The first electron miniband of an InGaAs-based superlattice with three layers in 11 nm

At zero in-plane momentum, an electron's envelope u(z) has H = −(d/dz) p (d/dz) + V, with p = (38.1/m) meV nm² for a relative mass m. These model layers repeat without end:

layer | material | d (nm) | V (meV) | m
1 | In0.52Al0.48As | 1.5 | 520 | 0.075
2 | In0.53Ga0.47As | 7 | 0 | 0.043
3 | InP | 2.5 | 240 | 0.08

Enclose miniband 1 for all Bloch vectors, in meV.

All bounds are rounded outwards (lower ones down, upper ones up). Widths, gaps and percentages come from the printed bounds.

A free (Neumann) cut lets u jump, so it can only lower the levels. A hard (Dirichlet) one forces u = 0, and can only raise them. Neither leaves any dependence on the Bloch vector. Cutting all three interfaces leaves boxes with levels V + p(jπ/d)², from j = 0 if free and j = 1 if hard. Here p ≈ 508.0, 886.0, 476.3 and pπ²/d² ≈ 2228, 178.5, 752.1. Rounded outwards, the free levels start 0, 178 and the hard ones 179, 714.

Each level is certified by a count. A layer's solution with end values u and w gives ⟨H − E⟩ = a(u² + w²) − 2buw, where q = √(|E − V|/p), a = pq cot qd and b = pq/sin qd (hyperbolic if E < V). Adding these forms gives an exact Schur complement, a cyclic matrix in which neighbouring interfaces couple by −b (the last by +b if u is antiperiodic). So the levels below E number Σ ⌊qd/π⌋, over layers with E > V, plus that matrix's negative pivots (Wittrick–Williams).

By Floquet theory the bottom of miniband 1 is the first periodic level. At E = 64.8, with p and q unrounded in the later columns:

layer | E − V | q | qd | a | b
1 | −455.2 | 0.9466 | 1.420 | 540.57 | 246.92
2 | 64.8 | 0.2704 | 1.893 | −80.00 | 252.62
3 | −175.2 | 0.6065 | 1.516 | 318.11 | 133.24

From the interface before layer 1, the diagonal is 858.68, 460.57, 238.11 and the corner entry −133.24. These rounded entries have pivots 859, 390, 0.16, of the same signs as the exact ones, so the count is 0 + 0 = 0 and the bottom is above 64.8.

The top of miniband 1 is the first antiperiodic level. At E = 73.3:

layer | E − V | q | qd | a | b
1 | −446.7 | 0.9377 | 1.407 | 537.19 | 248.30
2 | 73.3 | 0.2876 | 2.013 | −120.78 | 282.02
3 | −166.7 | 0.5916 | 1.479 | 312.62 | 135.43

From the interface before layer 1, the diagonal is 849.81, 416.41, 191.84 and the corner entry 135.43. These rounded entries have pivots 850, 344, −0.69, of the same signs as the exact ones, so the count is 0 + 1 = 1 and the top is below 73.3.

Bisecting on the same count gives the levels for each choice of cut:

cut at | bottom ≥ | top ≤ | excess over the last row's width | time
every interface | 0 | 179 | 2018% | –
middle of layer 1 only | 59.6 | 78.5 | 124% | 35 ms on average
middle of layer 2 only | 59 | 238 | 2018% | –
middle of layer 3 only | 58.8 | 79.3 | 143% | –
no cut | 64.81 | 73.26 | – | 23 ms

The free cut in layer 1 loses about 5.2 at the bottom. Adding γu² just after it and subtracting γu² just before it changes nothing in the uncut crystal, but makes the bound 63.32 at γ = 130, 64.80 at γ = 270 and −106.33 at γ = 530 meV nm. These γ are chosen from the uncut crystal's edge state, as about half, once and twice its p(du/dz)/u ≈ 266 there.

With no cut, the bottom is also at most 64.82 and the top at least 73.25, so the width lies in [8.43, 8.45]. Miniband 2 starts in [250.82, 250.83], so the gap above lies in [177.56, 177.58].